H₄³⁺ as an irregular cluster: a lower bound from the local energy, built term by term

An electron moves around these fixed nuclei, with positions (x, y, z) in bohr:
  1: charge 1 at (−1.7, −1.1, −1.6)
  2: charge 1 at (1.3, −1.8, 1.2)
  3: charge 1 at (2.6, 1.4, −0.7)
  4: charge 1 at (−2.2, 1.4, 1.1)
E is the ground-state energy. In atomic units, without the constant repulsion between the nuclei, H = −∇²/2 + V, where V is the sum over the nuclei of −(charge)/(distance from the nucleus). Write Δ for ∇².
A variational calculation with many Gaussians gives E ≈ −1.3113 (computed). The task is to prove a lower bound without a basis set.

Terms that are alike share a coefficient, and are written as sums:
  Σ is over all the nuclei
  Σ_A is over nucleus 1
  Σ_B is over nucleus 2
  Σ_C is over nucleus 3
  Σ_D is over nucleus 4
  Σ_K is over the pair (1, 4), 3.7 apart
  Σ_L is over the pair (2, 3), 3.9 apart
  Σ_M is over the pair (1, 2), 4.2 apart
  Σ_N is over the pair (2, 4), 4.7 apart
  Σ_O is over the pair (1, 3), 5.1 apart
  Σ_P is over the pair (3, 4), 5.1 apart
  Σ_T is over the triple (1, 2, 4)
Inside a sum, a, b and d are the electron's distances from the first, second and third nucleus. So |∇a| = 1 and Δa = 2/a, and c = ∇a·∇b is the cosine of the angle between the directions to the two nuclei. Also r² = x² + y² + z².

The local energy of φ = exp(−S) is
  W = Hφ/φ = V + ΔS/2 − |∇S|²/2.
For any state ψ, integration by parts gives ⟨ψ|H − W|ψ⟩ = ∫|∇ψ − ψ∇φ/φ|²/2 ≥ 0, so E ≥ inf W (Barta's inequality). Here S must be finite inside the region. It may have cusps, but no kink across a surface, which would add a delta function to W. W is concave in the coefficients of S, so optimizing them is a convex problem with one constraint for each configuration, and only a few constraints are active. Adding a multiple of f to S changes W at the rate Δf/2 − ∇S·∇f. It can raise the best bound by at most its coefficient times the sum of these rates, weighted by the active constraints' Lagrange multipliers. Limits are for ε → 0⁺. Where W diverges, the constraint is that its leading coefficient is not negative, and the rates are those of that coefficient. The rates use the printed coefficients. Multipliers and optimized values are only computed. The multipliers add up to 1, apart from those where W diverges, and negligible ones are left out. “Proved” means that W ≥ the bound was verified for all configurations by interval arithmetic on boxes, with 1/r as a coordinate far away, and with each pole bounded through its coefficient. Proved bounds are rounded down, and the gaps and their percentages come from the bounds and E as printed.

Start with S = α Σ_A(a) + β Σ_B(a) + γ Σ_C(a) + δ Σ_D(a), a product of orbitals on all the nuclei. W's poles at the nuclei must not be negative, so α ≥ 1, β ≥ 1, γ ≥ 1 and δ ≥ 1. But far away all the ∇a are parallel, so |∇S|² tends to at least 16, and the best bound is only −8. S needs each cusp only near its own nucleus.

Each new term comes from a scan of simple ones, with additive constants sized from the variational calculation. Every candidate in turn is added, with all the coefficients roughly optimized, and one is picked by how close its bound comes to the computed E, with a penalty for a long formula. The other candidates shown are sampled afterwards, favouring those that gain, but leaving out any that beat it or nearly tie. Pairs of the candidates shown are tried too, though some may be skipped. A pair is kept only if it looks clearly better than those tried that include the term picked and have no tiny coefficient. The search also tries dropping a term that it added earlier, or changing any additive constant in it. These tries are reported only when they are adopted.

Round 1. About 350 candidates are tried for a term ηf, including these:
  f = y/√(5 + r²), Δf = 3r²y/((5 + r²)²√(5 + r²)) − 5y/((5 + r²)√(5 + r²)).
  f = ln(1.5 Σ_A(exp(−1.2a)) + Σ_B(exp(−1.2a)) + Σ_C(exp(−1.2a)) + Σ_D(exp(−1.2a))).
  f = ln(Σ(exp(−0.5a))), for which, with m for the sum, ∇m = Σ((−0.5 exp(−0.5a))∇a), Δm = Σ((0.25 − 1/a) exp(−0.5a)) and Δf = Δm/m − |∇m|²/m².
  f = Σ_P((a − b)⁴), Δf = Σ_P(8(a − b)³/a − 8(a − b)³/b + 24(1 − c)(a − b)²).
  f = Σ_O((a − b)²), Δf = Σ_O(12 − 4a/b − 4b/a − 4c).
With all the coefficients optimized again:
  f | best η | bound
  y/√(5 + r²) | no gain (meaning under about 1% of what is left to gain)
  ln(1.5 Σ_A(exp(−1.2a)) + Σ_B(exp(−1.2a)) + Σ_C(exp(−1.2a)) + Σ_D(exp(−1.2a))) | −0.74 | −1.46
  ln(Σ(exp(−0.5a))) | −3.1 | −1.38
  Σ_P((a − b)⁴) | −0.0018 | −3.79
  Σ_O((a − b)²) | −0.088 | −3.18
Keep ln(Σ(exp(−0.5a))), so that S = α Σ_A(a) + β Σ_B(a) + γ Σ_C(a) + δ Σ_D(a) + η ln(Σ(exp(−0.5a))).
With η = −3.1, δ = −0.05, γ = −0.04, β = −0.07 and α = −0.07, E ≥ −1.383 is proved, which leaves a gap of 0.072 to the computed E.
At the optimum, the active constraints are:
  (1) (−1.16, −0.75, −2.09), 0.81 from nucleus 1: multiplier 0.5
  (2) (0.81, −1.65, 1.86), 0.84 from nucleus 2: multiplier 0.5

Round 2. About 350 candidates are tried for a term ζf, including these:
  f = Σ_L(a/(5 + b)), Δf = Σ_L(2/(a(5 + b)) − 2a/(b(5 + b)²) − 2c/(5 + b)² + 2a/(5 + b)³).
  f = Σ_B(ln(0.5 + a)), Δf = Σ_B(2/(a(0.5 + a)) − 1/(0.5 + a)²).
  f = Σ_L(ab/(5 + a + b)), Δf = Σ_L(2a/(b(5 + a + b)) + 2b/(a(5 + a + b)) + 2c/(5 + a + b) − 2a(2 + c)/(5 + a + b)² − 2b(2 + c)/(5 + a + b)² + 4ab(1 + c)/(5 + a + b)³).
  f = ln(Σ(1/(3 + a)²)), for which, with m for the sum, ∇m = Σ((−2/(3 + a)³)∇a), Δm = Σ(6/(3 + a)⁴ − 4/(a(3 + a)³)) and Δf = Δm/m − |∇m|²/m².
  f = Σ_K(1/(5 + ab)), Δf = Σ_K(−2a/(b(5 + ab)²) − 2b/(a(5 + ab)²) − 2c/(5 + ab)² + 2a²/(5 + ab)³ + 2b²/(5 + ab)³ + 4abc/(5 + ab)³).
  f = Σ_O((a − b)⁴), Δf = Σ_O(8(a − b)³/a − 8(a − b)³/b + 24(1 − c)(a − b)²).
  f = Σ_K((a − b)²/(a + b)²), Δf = Σ_K(4(a − b)/(a(a + b)²) − 4(a − b)/(b(a + b)²) + 4(1 − c)/(a + b)² − 4(a − b)²/(a(a + b)³) − 4(a − b)²/(b(a + b)³) + 12(1 + c)(a − b)²/(a + b)⁴).
With all the coefficients optimized again:
  f | rates at (1), (2) | weighted sum | best ζ | bound
  Σ_L(a/(5 + b)) | −0.045, 0.020 | −0.013 | −0.39 | −1.377
  Σ_B(ln(0.5 + a)) | −0.059, −0.14 | −0.10 | −0.048 | −1.377
  Σ_L(ab/(5 + a + b)) | 0.062, 0.038 | 0.05 | 0.13 | −1.377
  ln(Σ(1/(3 + a)²)) | 0.017, 0.049 | 0.033 | 0.55 | −1.361
  Σ_K(1/(5 + ab)) | 0.017, 0.0026 | 0.0098 | 0.64 | −1.376
  Σ_O((a − b)⁴) | 320, 0.025 | 160 | 0.000060 | −1.375
  Σ_K((a − b)²/(a + b)²) | 0.051, 0.011 | 0.031 | 0.050 | −1.379
Keep ln(Σ(1/(3 + a)²)), so that S = α Σ_A(a) + β Σ_B(a) + γ Σ_C(a) + δ Σ_D(a) + η ln(Σ(exp(−0.5a))) + ζ ln(Σ(1/(3 + a)²)).
With ζ = 0.55, η = −3.54, δ = −0.05, γ = −0.04, β = −0.06 and α = −0.058, E ≥ −1.362 is proved, which leaves a gap of 0.051.
At the optimum, the active constraints are:
  (1) (0.86, −1.63, 2.17), 1.1 from nucleus 2: multiplier 0.39
  (2) (−1.2, −0.58, −2.26), 0.98 from nucleus 1: multiplier 0.34
  (3) (−0.3, −0.2, −0.1), 2.2 from nucleus 1: multiplier 0.27
  (4) (ε − 1.7, −1.1, −1.6), on nucleus 1: εW → α − 0.367η − 0.44ζ − 1 (to three digits), multiplier 0.17

Round 3. About 340 candidates are tried for a term κf, including these:
  f = ln(2 Σ_A(exp(−0.8a)) + Σ_B(exp(−0.8a)) + Σ_C(exp(−0.8a)) + Σ_D(exp(−0.8a))).
  f = Σ_P(ln(5 + (a − b)²)), Δf = Σ_P(4(a − b)/(a(5 + (a − b)²)) − 4(a − b)/(b(5 + (a − b)²)) + 4(1 − c)/(5 + (a − b)²) + 8(a − b)²(c − 1)/(5 + (a − b)²)²).
  f = Σ_O(ab/(a + b)), Δf = Σ_O(2a/(b(a + b)) + 2b/(a(a + b)) + 2c/(a + b) − 2a(2 + c)/(a + b)² − 2b(2 + c)/(a + b)² + 4ab(1 + c)/(a + b)³).
  f = Σ_D(ln(2 + a²)), Δf = Σ_D(6/(2 + a²) − 4a²/(2 + a²)²).
One more from the sample is left out, because its weighted sum of rates is unreliable.
With all the coefficients optimized again:
  f | rates at (1), (2), (3), (4) | weighted sum | best κ | bound
  ln(2 Σ_A(exp(−0.8a)) + Σ_B(exp(−0.8a)) + Σ_C(exp(−0.8a)) + Σ_D(exp(−0.8a))) | 0.22, 0.038, −0.014, −0.76 | −0.034 | −0.32 | −1.355
  Σ_P(ln(5 + (a − b)²)) | 0.24, 0.39, 0.46, 0 | 0.35 | 0.050 | −1.351
  Σ_O(ab/(a + b)) | −0.31, −0.12, 0.047, 1.0 | 0.021 | no gain
  Σ_D(ln(2 + a²)) | 0.011, −0.22, 0.15, 0 | −0.030 | −0.13 | −1.357
Keep Σ_P(ln(5 + (a − b)²)), so that S = α Σ_A(a) + β Σ_B(a) + γ Σ_C(a) + δ Σ_D(a) + η ln(Σ(exp(−0.5a))) + ζ ln(Σ(1/(3 + a)²)) + κ Σ_P(ln(5 + (a − b)²)).
With κ = 0.05, ζ = 0.56, η = −3.52, δ = −0.058, γ = −0.06, β = −0.049 and α = −0.04, E ≥ −1.352 is proved, which leaves a gap of 0.041.
At the optimum, the active constraints are:
  (1) (−1.45, −0.21, −1.98), 1.0 from nucleus 1: multiplier 0.39
  (2) (−2.3, −1.8, −0.6), 1.4 from nucleus 1: multiplier 0.3
  (3) (−0.8, −0.2, 0), 2.0 from nucleus 1: multiplier 0.15
  (4) (1.9, −2.1, 0.2), 1.2 from nucleus 2: multiplier 0.14
  (5) (1.4, −1.1, 1.7), 0.87 from nucleus 2: multiplier 0.02
  (6) (1.3 + ε, −1.8, 1.2), on nucleus 2: εW → β − 0.368η − 0.441ζ − 1 (to three digits), multiplier 0.17

Round 4. About 340 candidates are tried for a term νf, including these:
  f = Σ_M(a/(5 + b)), Δf = Σ_M(2/(a(5 + b)) − 2a/(b(5 + b)²) − 2c/(5 + b)² + 2a/(5 + b)³).
  f = ln(Σ_A(exp(−0.8a)) + Σ_B(exp(−0.8a)) + 0.5 Σ_C(exp(−0.8a)) + Σ_D(exp(−0.8a))).
  f = ln(2 Σ_A(exp(−a)) + Σ_B(exp(−a)) + Σ_C(exp(−a)) + Σ_D(exp(−a))).
  f = Σ_K(ln(a + b)), Δf = Σ_K(2/(a(a + b)) + 2/(b(a + b)) − 2(1 + c)/(a + b)²).
  f = 1/Σ(a), for which, with m for the sum, ∇m = Σ((1)∇a), Δm = Σ(2/a) and Δf = 2|∇m|²/m³ − Δm/m².
The rates are left out, because not all their weighted sums are reliable.
With all the coefficients optimized again:
  f | best ν | bound
  Σ_M(a/(5 + b)) | −0.077 | −1.350
  ln(Σ_A(exp(−0.8a)) + Σ_B(exp(−0.8a)) + 0.5 Σ_C(exp(−0.8a)) + Σ_D(exp(−0.8a))) | −0.29 | −1.347
  ln(2 Σ_A(exp(−a)) + Σ_B(exp(−a)) + Σ_C(exp(−a)) + Σ_D(exp(−a))) | −0.075 | −1.348
  Σ_K(ln(a + b)) | no gain
  1/Σ(a) | 0.95 | −1.350
Keep ln(Σ_A(exp(−0.8a)) + Σ_B(exp(−0.8a)) + 0.5 Σ_C(exp(−0.8a)) + Σ_D(exp(−0.8a))), so that S = α Σ_A(a) + β Σ_B(a) + γ Σ_C(a) + δ Σ_D(a) + η ln(Σ(exp(−0.5a))) + ζ ln(Σ(1/(3 + a)²)) + κ Σ_P(ln(5 + (a − b)²)) + ν ln(Σ_A(exp(−0.8a)) + Σ_B(exp(−0.8a)) + 0.5 Σ_C(exp(−0.8a)) + Σ_D(exp(−0.8a))).
With ν = −0.3, κ = 0.03, ζ = 0.4, η = −2.62, δ = −0.017, γ = −0.024, β = −0.01 and α = −0.004, E ≥ −1.348 is proved, which leaves a gap of 0.037.
At the optimum, the active constraints are:
  (1) (−0.65, −0.13, 0), 2.1 from nucleus 1: multiplier 0.45
  (2) (2.033, −2.311, 0.594), 1.1 from nucleus 2: multiplier 0.34
  (3) (−1.84, −0.36, −2.33), 1.0 from nucleus 1: multiplier 0.21
  (4) (ε − 2.2, 1.4, 1.1), on nucleus 4: εW → δ − 0.377η − 0.449ζ − 0.328κ − 0.739ν − 1 (to three digits), multiplier 0.14

Round 5. About 340 candidates are tried for a term τf, including these:
  f = Σ_N(ab/(a + b)), Δf = Σ_N(2a/(b(a + b)) + 2b/(a(a + b)) + 2c/(a + b) − 2a(2 + c)/(a + b)² − 2b(2 + c)/(a + b)² + 4ab(1 + c)/(a + b)³).
  f = y/(0.5 + r²), Δf = 8r²y/(0.5 + r²)³ − 10y/(0.5 + r²)².
  f = Σ_T(abd/(a + b + d)³).
  f = ln(0.5 Σ_A(exp(−1.2a)) + Σ_B(exp(−1.2a)) + Σ_C(exp(−1.2a)) + Σ_D(exp(−1.2a))).
  f = Σ_P(1/(a² + b²)), Δf = Σ_P(−12/(a² + b²)² + 8a²/(a² + b²)³ + 8b²/(a² + b²)³ + 16abc/(a² + b²)³).
With all the coefficients optimized again:
  f | rates at (1), (2), (3), (4) | weighted sum | best τ | bound
  Σ_N(ab/(a + b)) | 0.060, −0.23, −0.27, 1.0 | 0.032 | no gain
  y/(0.5 + r²) | 0.39, −0.037, −0.077, 0 | 0.15 | no gain
  Σ_T(abd/(a + b + d)³) | −0.0087, −0.0047, −0.0054, 0.029 | −0.0026 | −2.3 | −1.343
  ln(0.5 Σ_A(exp(−1.2a)) + Σ_B(exp(−1.2a)) + Σ_C(exp(−1.2a)) + Σ_D(exp(−1.2a))) | 0.23, 0.27, 0.28, −1.2 | 0.086 | 0.11 | −1.341
  Σ_P(1/(a² + b²)) | −0.012, 0.0067, 0.0042, 0 | −0.0022 | −0.77 | −1.346
Keep ln(0.5 Σ_A(exp(−1.2a)) + Σ_B(exp(−1.2a)) + Σ_C(exp(−1.2a)) + Σ_D(exp(−1.2a))), so that S = α Σ_A(a) + β Σ_B(a) + γ Σ_C(a) + δ Σ_D(a) + η ln(Σ(exp(−0.5a))) + ζ ln(Σ(1/(3 + a)²)) + κ Σ_P(ln(5 + (a − b)²)) + ν ln(Σ_A(exp(−0.8a)) + Σ_B(exp(−0.8a)) + 0.5 Σ_C(exp(−0.8a)) + Σ_D(exp(−0.8a))) + τ ln(0.5 Σ_A(exp(−1.2a)) + Σ_B(exp(−1.2a)) + Σ_C(exp(−1.2a)) + Σ_D(exp(−1.2a))).
With τ = 0.11, ν = −0.52, κ = 0.03, ζ = 0.44, η = −2.62, δ = −0.032, γ = −0.03, β = −0.019 and α = −0.015, E ≥ −1.342 is proved, which leaves a gap of 0.031.

In all, S = −0.015 Σ_A(a) − 0.019 Σ_B(a) − 0.03 Σ_C(a) − 0.032 Σ_D(a) − 2.62 ln(Σ(exp(−0.5a))) + 0.44 ln(Σ(1/(3 + a)²)) + 0.03 Σ_P(ln(5 + (a − b)²)) − 0.52 ln(Σ_A(exp(−0.8a)) + Σ_B(exp(−0.8a)) + 0.5 Σ_C(exp(−0.8a)) + Σ_D(exp(−0.8a))) + 0.11 ln(0.5 Σ_A(exp(−1.2a)) + Σ_B(exp(−1.2a)) + Σ_C(exp(−1.2a)) + Σ_D(exp(−1.2a)))
gives E ≥ −1.342. The gap is 2.3% of the binding energy, −E.